Bound states of a network with 13 attractive vertices and one lead

The wires are AC, EG, FI, IK, KL, LM of length 1; AD, DE, GH, KN of length 2; AB, CF, HJ, IJ of length 3. A half-infinite lead starts at B. A continuous ψ has the energy ∫ψ′² + Σαψ(vertex)², with α = −3/2 at C, D, F, G and I; α = −1 at B, E, H and K; α = −1/2 at A, J, L and N; α = 0 at M. Count the levels λ = −κ² below the continuum, and bound them.

Bounds on λ and κ are rounded outwards (lower ones down, upper ones up), and for the supersolution κ coth κℓ is rounded down and κ/sinh κℓ up. Percentages and factors come from the printed bounds, and are rounded up.

For given vertex values, named after the vertices, the least energy is approached with ψ linear on the wires and nearly constant on the leads:

4A²/3 − 2B²/3 − C²/6 − D²/2 + E²/2 − F²/6 − H²/6 + 5I²/6 + J²/6 + 3K²/2 + 3L²/2 + M² − 2AB/3 − 2AC − AD − 2CF/3 − DE − 2EG − 2FI − GH − 2HJ/3 − 2IJ/3 − 2IK − 2KL − KN − 2LM
= −(2/3)(B + A/2)² + (M − L)² + (1/2)(L − 2K)² + (3/2)(A − 2C/3 − D/3)² − (5/6)(C + 2D/5 + 2F/5)² − (8/15)(D + 15E/16 − F/4)² + (31/32)(E − 4F/31 − 32G/31)² − (1/62)(F + 8G + 62I)² − (1/6)(H + 3G + 2J)² + (3/2)(G + 16I/3 + 2J/3)² + (1/6)(J − 34I)² − (345/2)(I + 2K/345)² − (341/690)(K + 345N/341)² + (345/682)N².

With seven negative squares, there are exactly seven negative levels.

Cutting every wire at its midpoint lowers all levels, and forcing ψ = 0 at a vertex's neighbours raises the lowest. Either way, each attractive vertex is left at the centre of a star, whose κ solves one equation.

vertex | cut star | pinned star
A | κ[tanh(κ/2) + tanh(κ) + tanh(3κ/2)] = 1/2, κ ≤ 0.426 | unbound: Σ1/ℓ = 11/6 ≥ 1/2
B | κ[1 + tanh(3κ/2)] = 1, κ ≤ 0.587 | κ[1 + coth(3κ)] = 1, κ ≥ 0.47
C, F | κ[tanh(κ/2) + tanh(3κ/2)] = 3/2, κ ≤ 1.065 | κ[coth(κ) + coth(3κ)] = 3/2, κ ≥ 0.363
D | κ[2 tanh(κ)] = 3/2, κ ≤ 0.991 | κ[2 coth(2κ)] = 3/2, κ ≥ 0.643
E | κ[tanh(κ/2) + tanh(κ)] = 1, κ ≤ 0.888 | unbound: Σ1/ℓ = 3/2 ≥ 1
G | κ[tanh(κ/2) + tanh(κ)] = 3/2, κ ≤ 1.133 | unbound: Σ1/ℓ = 3/2 ≥ 3/2
H | κ[tanh(κ) + tanh(3κ/2)] = 1, κ ≤ 0.714 | κ[coth(2κ) + coth(3κ)] = 1, κ ≥ 0.323
I | κ[2 tanh(κ/2) + tanh(3κ/2)] = 3/2, κ ≤ 0.884 | unbound: Σ1/ℓ = 7/3 ≥ 3/2
J | κ[2 tanh(3κ/2)] = 1/2, κ ≤ 0.436 | unbound: Σ1/ℓ = 2/3 ≥ 1/2
K | κ[2 tanh(κ/2) + tanh(κ)] = 1, κ ≤ 0.745 | unbound: Σ1/ℓ = 5/2 ≥ 1
L | κ[2 tanh(κ/2)] = 1/2, κ ≤ 0.723 | unbound: Σ1/ℓ = 2 ≥ 1/2
N | κ[tanh(κ)] = 1/2, κ ≤ 0.772 | unbound: Σ1/ℓ = 1/2 ≥ 1/2

So −1.29 ≤ λ₁ ≤ −0.413.

For given vertex values, the least energy plus κ²∫ψ² is a quadratic form. Its matrix Q has the diagonal α + κ×(leads) + Σκ coth κℓ and the off-diagonals −κ/sinh κℓ. At κ = 0.96, (κ coth κℓ, κ/sinh κℓ) is (1.289, 0.862) for ℓ = 1; (1.002, 0.288) for ℓ = 2; (0.966, 0.109) for ℓ = 3. Rounded down and applied to (3, 1, 5, 11, 16, 6, 20, 7, 4, 1, 3, 3, 3, 2), Q gives

A: 2.757×3 − 0.109×1 − 0.862×5 − 0.288×11 = 0.684
B: 0.926×1 − 0.109×3 = 0.599
C: 0.755×5 − 0.862×3 − 0.109×6 = 0.535
D: 0.504×11 − 0.288×(3 + 16) = 0.072
E: 1.291×16 − 0.288×11 − 0.862×20 = 0.248
F: 0.755×6 − 0.109×5 − 0.862×4 = 0.537
G: 0.791×20 − 0.862×16 − 0.288×7 = 0.012
H: 0.968×7 − 0.288×20 − 0.109×1 = 0.907
I: 2.044×4 − 0.862×(6 + 3) − 0.109×1 = 0.309
J: 1.432×1 − 0.109×(7 + 4) = 0.233
K: 2.580×3 − 0.862×(4 + 3) − 0.288×2 = 1.13
L: 2.078×3 − 0.862×(3 + 3) = 1.062
M: 1.289×3 − 0.862×3 = 1.281
N: 0.502×2 − 0.288×3 = 0.14

Such a positive vector with no negative row (a supersolution) makes Q positive semidefinite, so λ₁ ≥ −0.9216. In general Q has one negative pivot for each level below −κ². Take the pivots from A to N.

At κ = 0.951 they are 2.74, 0.904, 0.468, 0.440, 1.09, 0.715, 0.093, 0.042, 0.937, 1.07, 1.73, 1.64, 0.829, 0.426, and at 0.95 the negative one is I's −0.56, so −0.9045 ≤ λ₁ ≤ −0.9025.
At κ = 0.874 they are 2.55, 0.751, 0.318, 0.281, 0.820, 0.565, −0.285, 1.16, 0.504, 1.23, 0.831, 1.05, 0.497, 0.044, and at 0.873 the negative ones are G's −0.29 and N's −0.0071, so −0.7639 ≤ λ₂ ≤ −0.7621.
At κ = 0.752 they are 2.28, 0.510, 0.078, −0.159, 1.79, 0.430, −0.206, 1.20, 0.886, 0.902, 1.14, 1.13, 0.448, 0.036, and at 0.751 the negative ones are D's −0.17, G's −0.22 and N's −0.024, so −0.5656 ≤ λ₃ ≤ −0.5640.
At κ = 0.608 they are 1.99, 0.228, −0.225, 0.050, −2.30, 0.688, 0.216, −0.358, 3.22, 0.769, 1.65, 1.20, 0.384, 0.0066, and at 0.607 the negative ones are C's −0.23, E's −2.5, H's −0.39 and N's −0.0030, so −0.3697 ≤ λ₄ ≤ −0.3684.
At κ = 0.506 they are 1.80, 0.033, −0.836, −0.148, 1.96, 0.243, −0.342, 0.742, −2.18, 0.541, 2.25, 1.26, 0.354, 0.0010, and at 0.505 the negative ones are C's −0.87, D's −0.15, G's −0.35, I's −2.2 and N's −0.0019, so −0.2561 ≤ λ₅ ≤ −0.2550.
At κ = 0.448 they are 1.71, −0.075, −0.201, −0.223, 1.56, 0.442, −0.493, 0.531, −0.874, 0.414, 2.81, 1.30, 0.346, 0.0048, and at 0.447 the negative ones are B's −0.077, C's −0.21, D's −0.22, G's −0.50, I's −0.93 and N's −0.0015, so −0.20071 ≤ λ₆ ≤ −0.19980.
At κ = 0.305 they are 1.51, −0.329, −0.580, −0.389, 1.16, 0.120, −0.888, 0.231, −7.21, 0.0022, 0.199, −3.31, 1.32, 0.223, and at 0.304 the negative ones are B's −0.33, C's −0.58, D's −0.39, G's −0.89, I's −7.3, J's −0.0012 and N's −0.014, so −0.09303 ≤ λ₇ ≤ −0.09241.

Against those upper bounds, κ² of the deepest cut stars overstates the binding energies by at most 43%, 49%, a factor of 2.1, a factor of 2.7, a factor of 3.1, a factor of 4.0 and a factor of 6.5, and the supersolution, with κ set just above the numerical ground state's, overstates the first by at most 2.2%.